A one-dimensional cluster A₂BC with contact forces

The real line holds two bosons A of mass 1, one particle B of mass 4 and one particle C of mass 2. H = Σpᵢ²/2mᵢ + Σgᵢⱼδ(xᵢ − xⱼ) over six pairs (ħ = 1), where g(AA) = 2, g(AB) = −2, g(AC) = −4 and g(BC) = −1. Is A₂BC stable, and where is the bottom E of its spectrum?

Decimal bounds, including those on the margin of stability, are rounded outwards (lower ones down, upper ones up). Percentages come from the printed bounds.

A pair of reduced mass μ has the cusp exp(−κ|x|), with κ = −μg: κ(AA) = −2 × 1/2 = −1, κ(AB) = 2 × 4/5 = 8/5, κ(AC) = 4 × 2/3 = 8/3 and κ(BC) = 1 × 4/3 = 4/3. So AB is bound at −½ × 8/5 × 2 = −8/5, AC is bound at −½ × 8/3 × 4 = −16/3 and BC is bound at −½ × 4/3 × 1 = −2/3.

Hall–Post: the internal kinetic energy is the sum of the pairs' relative ones with weights (mᵢ + mⱼ)/8, and each weight divides that pair's energy. Dropping the AA repulsion leaves E ≥ −2 × (8/5)/(5/8) − 2 × (16/3)/(3/8) − (2/3)/(3/4) = −2584/75 ≥ −34.4534.

Barta: E is at least the least Hψ/ψ of any positive ψ. The product ψ of the six cusps cancels every δ, and decays in each gap at the rate a = Σκ of the pairs spanning it. With vᵢ = −∂ᵢ ln ψ/mᵢ, the six orderings up to reflection have
ordering | a | v | Hψ/ψ = −Σ½mv² | probability
AABC | 49/15, 128/15, 20/3 | −49/15, −79/15, 7/15, 10/3 | −2401/450 − 6241/450 − 98/225 − 100/9 = −6919/225 | 0.0821
AACB | 49/15, 128/15, 68/15 | −49/15, −79/15, 2, 17/15 | −2401/450 − 6241/450 − 4 − 578/225 = −1933/75 | 0.1208
ABAC | 49/15, 23/5, 20/3 | −49/15, −1/3, −31/15, 10/3 | −2401/450 − 2/9 − 961/450 − 100/9 = −4231/225 | 0.1524
ABCA | 49/15, 23/5, 49/15 | −49/15, −1/3, 2/3, 49/15 | −2401/450 − 2/9 − 4/9 − 2401/450 = −2551/225 | 0.3109
ACAB | 49/15, 23/5, 68/15 | −49/15, −2/3, 1/15, 17/15 | −2401/450 − 4/9 − 1/450 − 578/225 = −1879/225 | 0.2240
BAAC | 68/15, 23/5, 20/3 | −17/15, −1/15, −31/15, 10/3 | −578/225 − 1/450 − 961/450 − 100/9 = −3559/225 | 0.1098
The least value, in AABC, proves E ≥ −6919/225 ≥ −30.7512. The probabilities go as 1/Πa, and averaging with their unrounded values gives E ≤ −15.6358.

The v need not be a gradient. Squaring ∂ᵢ + mᵢvᵢ proves E ≥ −max Σ½mv² whenever the separation speeds of two neighbours, before and after their exchange, add up to at least −2g: −4 for AA, 4 for AB, 8 for AC and 2 for BC. The optimum rounds to this, with v reversed and negated in mirror images.
ordering | v | Σ½mv²
AABC | −2.1, −4.1, 0.34, 2.42 | 16.6976
AACB | −2.43, −4.43, 1.2, 1.12 | 16.7137
ABAC | −3.05, −0.61, −1.05, 3.28 | 16.7051
ABCA | −3.75, −0.42, 0.58, 4.25 | 16.7517
ACAB | −4.29, −1.46, 0.91, 1.58 | 16.7405
BAAC | −1.32, 0.24, −1.76, 3.41 | 16.6905
In ABCA, for instance, AB has 3.33 + 0.67 = 4 with BACA, BC has 1 + 1 = 2 with ACBA and CA has 3.67 + 4.33 = 8 with ABAC. Hence E ≥ −16.7517.

For an upper bound, let the rate in a gap depend freely on the two groups that it separates: a = 3.5 for A–ABC, 5.1 for B–A₂C, 6.5 for C–A₂B, 7.8 for A₂–BC and 5.4 for AB–AC.
ordering | probability | v | Σ½mv² | contacts Σga
AABC | 0.1083 | −3.5, −4.3, 0.325, 3.25 | 26.14 | 7 − 15.6 − 6.5 = −15.1
AACB | 0.1380 | −3.5, −4.3, 1.35, 1.275 | 20.44 | 7 − 31.2 − 5.1 = −29.3
ABAC | 0.1564 | −3.5, −0.475, −1.1, 3.25 | 17.74 | −7 − 10.8 − 26 = −43.8
ABCA | 0.2905 | −3.5, −0.475, 0.95, 3.5 | 13.60 | −7 − 5.4 − 14 = −26.4
ACAB | 0.1994 | −3.5, −0.95, 0.3, 1.275 | 10.32 | −14 − 21.6 − 10.2 = −45.8
BAAC | 0.1074 | −1.275, −0.3, −1.1, 3.25 | 14.46 | −10.2 + 10.8 − 26 = −25.4
The unrounded entries give E ≤ −16.0669, and sums of 3, 8 and 24 such functions, with identical particles told apart and then symmetrized, give −16.1327, −16.2814 and −16.3257 (1.0 s).

Against E ≤ −16.3257, relative gaps are 111% for Hall–Post, 88% for Barta and 2.4% for the unrounded v, whose bound is −16.7217 (10 ms). Dropping the AA repulsion lowers that to −19.803. Uncertified, the optimum's multipliers (and the trial state) give probability 0.262 (0.274) to ABCA, 0.156 (0.186) to ACAB and 0.170 (0.169) to ABAC, the trial state's three likeliest orderings, while ⟨δ⟩ is 1.21 (1.38) for AA, 2.44 (2.42) for AB, 2.90 (2.84) for AC and 2.88 (2.94) for BC.

The same bound on the fragments gives thresholds of at least −9.7370 for A + ABC, at least −9.0001 for B + A₂C, −104/15 for AB + AC, at least −2.4016 for C + A₂B and −2/3 for A₂ + BC. So A₂BC is stable, by at least 6.5887, or about 40% of |E|.